Two-mode Rabi model with a Kerr term: second level of a sector

A doublet (σz = ±1, σ₊ = σ₋† = |↑⟩⟨↓|) couples to untruncated oscillators a and b. In units of a's quantum,
H = a†a + b†b + 2.5σz + 0.25a†²a² + 0.1(ab + a†b†)(σ₊ + σ₋).
Enclose the second-lowest eigenvalue E among the states that H connects to |0,0,↓⟩ (no quanta in a, none in b).

Bounds are rounded outwards (lower ones down, upper ones up). Gaps and percentage errors come from the printed numbers.

abσ₊ annihilates |0,0,↓⟩, and a†b†σ₊ and a†b†σ₋ alternately generate |0,0,↓⟩, |1,1,↑⟩, |2,2,↓⟩, |3,3,↑⟩, |4,4,↓⟩, …. In this chain d(n) = ⟨n|H|n⟩ and β(n) = ⟨n−1|H|n⟩², counting sites from 0.
|2j,2j,↓⟩: d(2j) = 2j + 2j − 2.5 + 0.25(2j)(2j−1) = j² + 3.5j − 2.5, β(2j) = 0.01(2j)².
|2j+1,2j+1,↑⟩: d(2j+1) = (2j+1) + (2j+1) + 2.5 + 0.25(2j+1)(2j) = j² + 4.5j + 4.5, β(2j+1) = 0.01(2j+1)².
Thus d = −2.5, 4.5, 2, 10, 8.5, 17.5, 17, 27, … and β = 0, 0.01, 0.04, 0.09, 0.16, 0.25, 0.36, 0.49, ….

For any weight q > 0, a link can lower the energy by at most qψ(n)² + (β/q)ψ(n−1)², by a completed square. So H ≥ diag R, with R(n) = d(n) − q(n) − β(n+1)/q(n+1) and q(0) = 0. For the tail, q(2j) = 1.6(2j) and q(2j+1) = 1.6(2j+1) give
R(2j) = j² + 3.5j − 2.5 − 1.6(2j) − 0.00625(2j+1) = j² + 0.2875j − 2.50625,
R(2j+1) = j² + 4.5j + 4.5 − 1.6(2j+1) − 0.00625(2j+2) = j² + 1.2875j + 2.8875.
Beyond site 4, R(n) ≥ R(6) = 7.35625 ≥ x = 1.972, so there the pivots of H − x, eliminated inwards by p(n) = d(n) − x − β(n+1)/p(n+1), are at least q(n). From q(5) = 8, rounding down:
p(4): 6.528 − 0.25/8 → 6.496
p(3): 8.028 − 0.16/6.496 → 8.003
p(2): 0.028 − 0.09/8.003 → 0.016
p(1): 2.528 − 0.04/0.016 → 0.028
p(0): −4.472 − 0.01/0.028 → −4.83
With one negative pivot, Sylvester's law of inertia allows at most one level below x, so E ≥ 1.972.

Cutting the chain after site 4 can only raise each level (Ritz). At x = 1.974, rounding up:
p(4): 6.526 → 6.526
p(3): 8.026 − 0.16/6.526 → 8.002
p(2): 0.026 − 0.09/8.002 → 0.015
p(1): 2.526 − 0.04/0.015 → −0.14
p(0): −4.474 + 0.01/0.14 → −4.402
Two are negative, so E < 1.974.

Likewise, with more digits and enough sites to converge, for levels 1 to 3:
level | uncoupled | lower | upper
1 | −2.5 | −2.5015 | −2.5014
2 | 2 | 1.9729 | 1.9730
3 | 4.5 | 4.5172 | 4.5173
Levels 2 and 3 stay at least 2.54 apart.

Levels 1 to 3 have the mean spacing D ≈ 3.51. Each row is a separate certificate, whose pivots keep more digits than the worked ones.
last site kept | lower (pivots) | upper (chain cut there) | gap/D | time
1 | −1.22 (tail) | 4.51 | 1.6 | 4 ms
2 | 1.965 | 1.985 | 0.0057 | 6 ms
3 | 1.972938 | 1.972973 | 1.0e-5 | 4 ms
4 | 1.97293874 | 1.97293891 | 4.8e-8 | 4 ms
5 | 1.9729388243 | 1.9729388246 | 8.5e-11 | 6 ms
(tail): set by the least R further out.

The uncertified eigenvector's largest weight is 99% on |2,2,↓⟩, with ⟨a†a⟩ ≈ 2.00, ⟨b†b⟩ ≈ 2.00 and ⟨σz⟩ ≈ −0.985. Second-order perturbation theory about site 2 gives 2 − 0.04/2.5 − 0.09/8 ≈ 1.97275, which is too low by 0.0054% of D.